From density inequalities to an energy bound: Ag¹⁵⁺

Ag¹⁵⁺ (germanium-like silver) has 32 electrons and a fixed nucleus, with H = Σᵢ(−½∇ᵢ² − 47/rᵢ) + W (continuum, nonrelativistic, atomic units), where W sums 1/rᵢⱼ over 496 pairs. A state with density ρ has kinetic energy T ≥ K∫ρ^(5/3) with K = 2.235 (Lieb–Thirring, with Frank, Hundertmark, Jex and Nam's constant), and ⟨W⟩ ≥ D(ρ) − C∫ρ^(4/3) with C = 1.68 (Lieb–Oxford), where D is the Hartree energy. Use them to bound Ag¹⁵⁺'s lowest energy E.

Bounds are rounded outwards (lower ones down, upper ones up). Gaps and percentages come from the printed numbers.

The Hartree–Fock determinant [Ar] 3d¹⁰ 4s² 4p² ³P gives E ≤ −5115. It has T = 5116 against K∫ρ^(5/3) = 3764, and a repulsion 132 below its Hartree energy against the allowance C∫ρ^(4/3) = 285 (ρ spherically averaged). So Lieb–Thirring gives away 1352, or 26% of T, and Lieb–Oxford 153.

Without W, Lieb–Thirring gives E ≥ −1.471 × 47² × 32^(1/3) ≥ −10317, where the exact shells give −47²(2/2 + 8/8 + 18/18 + 4/32) ≥ −6904. To keep W, use D(ρ) ≥ ∫Vρ − D(σ), which drops D(ρ − σ) ≥ 0. Here σ is a sum of Gaussians of charges q and radii a, with the potential V = Σq erf(r/a)/r. Then E ≥ 32μ − D(σ) + ∫min[Kρ^(5/3) − Cρ^(4/3) − (47/r − V + μ)ρ], minimized over ρ at each point. With (q, a) = (0.48, 0.0072), (3, 0.034), (9.8, 0.11), (18.7, 0.3) and μ = −20, E ≥ −8161. That is still 1257 below the bare shells.

Instead, apply Lieb–Thirring only to a share ε of T, just to tame the concave term, and keep the rest exact. As f(ρ) = εKρ^(5/3) − Cρ^(4/3) ≥ −C²ρ/(4εK), that costs about εT + 32C²/(4εK) = 5116ε + 10.1/ε, which suggests ε ≈ 0.044. The full bound is best at ε = 0.043, which leaves 32 electrons in h = −0.4785∇² − 47/r + V − C²/(0.172K), a shift of about 7.34. Then (q, a) = (1.3, 0.019), (6.2, 0.081), (18.1, 0.27), (6.4, 0.64) gives D(σ) ≤ 1663.27 (the unrounded sum of self-energies near 35.5, 189, 484, 25.5 and cross terms near 109, 98.1, 14.7, 449, 69.4, 188) and, per electron, the lower bounds 1s² −947.69, 2s² −152.01, 2p⁶ −142.35, 3s² −42.97, 3p⁶ −39.21, 3d¹⁰ −32.33, 4s² −21.42, 4p² −20.10, so E ≥ −3781.04 − 1663.27 ≥ −5445.

A better line under f is a tangent to its convex envelope g, taken at the local value of σ: f(ρ) ≥ g(σ) + g′(σ)(ρ − σ). For ε = 0.06, g = f above ρ = (C/(2εK))³ = 246, where the determinant has about 8.4 electrons. Now h = −0.47∇² − 47/r + V + g′(σ), with (q, a) = (0.17, 0.0096), (1.3, 0.022), (6.3, 0.084), (18.1, 0.27), (6.2, 0.64). The tables give its terms at a few radii (adding V's parts as rounded), and then its filled levels beside the unscreened ones.

r | σ | V | g′(σ)
0.02 | 12000 | 8 + 52 + 83 + 76 + 11 = 230 | 65.9
0.05 | 1630 | 3 + 26 + 76 + 75 + 11 = 191 | 4.59
0.1 | 611 | 2 + 13 + 57 + 72 + 11 = 155 | −2.91
0.2 | 106 | 0.8 + 6.5 + 31.5 + 63.8 + 10.6 = 113.2 | −5.26
0.5 | 7.66 | 0.3 + 2.6 + 12.6 + 35.9 + 9.1 = 60.5 | −5.26
1 | 0.37 | 0.2 + 1.3 + 6.3 + 18.1 + 6.0 = 31.9 | −5.26
2 | under 0.001 | 0.09 + 0.65 + 3.15 + 9.05 + 3.10 = 16.04 | −5.26

subshell | electrons | −47²/(1.88n²) | determinant's orbital energy | level ≥
1s | 2 | −1175 | −928 | −904.78
2s | 2 | −294 | −148 | −146.96
2p | 6 | −294 | −139 | −138.95
3s | 2 | −131 | −38.9 | −40.50
3p | 6 | −131 | −34.9 | −37.08
3d | 10 | −131 | −27.7 | −30.58
4s | 2 | −73.4 | −15.0 | −19.29
4p | 2 | −73.4 | −13.8 | −18.05

With D(σ) ≤ 1692.03 (the unrounded sum of self-energies near 1.20, 30.6, 189, 484, 24.0 and cross terms near 10.4, 14.3, 12.9, 1.86, 106, 98.0, 14.2, 455, 68.3, 182) and ∫[σg′(σ) − g(σ)] ≤ 79.69, E ≥ −3621.14 − 1692.03 − 79.69 ≥ −5393. Other shares, with σ refitted, give:

ε | constant shift: E ≥ | tangent: E ≥ | gain
0.01 | −6046 | −6046 | none
0.03 | −5477 | −5463 | 14
0.1 | −5641 | −5426 | 215
0.2 | −6283 | −5571 | 712

Evaluating each step in the determinant splits the gap (uncertified):

step | constant, ε = 0.043 | tangent, ε = 0.06
Lieb–Oxford | 153.0 | 153.0
Lieb–Thirring on εT | 58.1 | 81.1
replacing f by a line | 112.3 | 39.4
D(ρ − σ) | 0.3 | 0.7
the rest (orbital relaxation, mesh and rounding) | 6.3 | 3.8

The pointwise, constant and tangent bounds miss the determinant by 60%, 6.5% and 5.4% of its energy. In the last, Lieb–Oxford causes 55% of the gap. The bound −5393 closes 84% of the bare shells' gap. Onsager's smearing, which needs no share of T, gives the best bound, E ≥ −5239. The pointwise, constant and tangent bounds took 1, 2 and 7 seconds, but the constant one started from the σ of Onsager's bound, which took 6.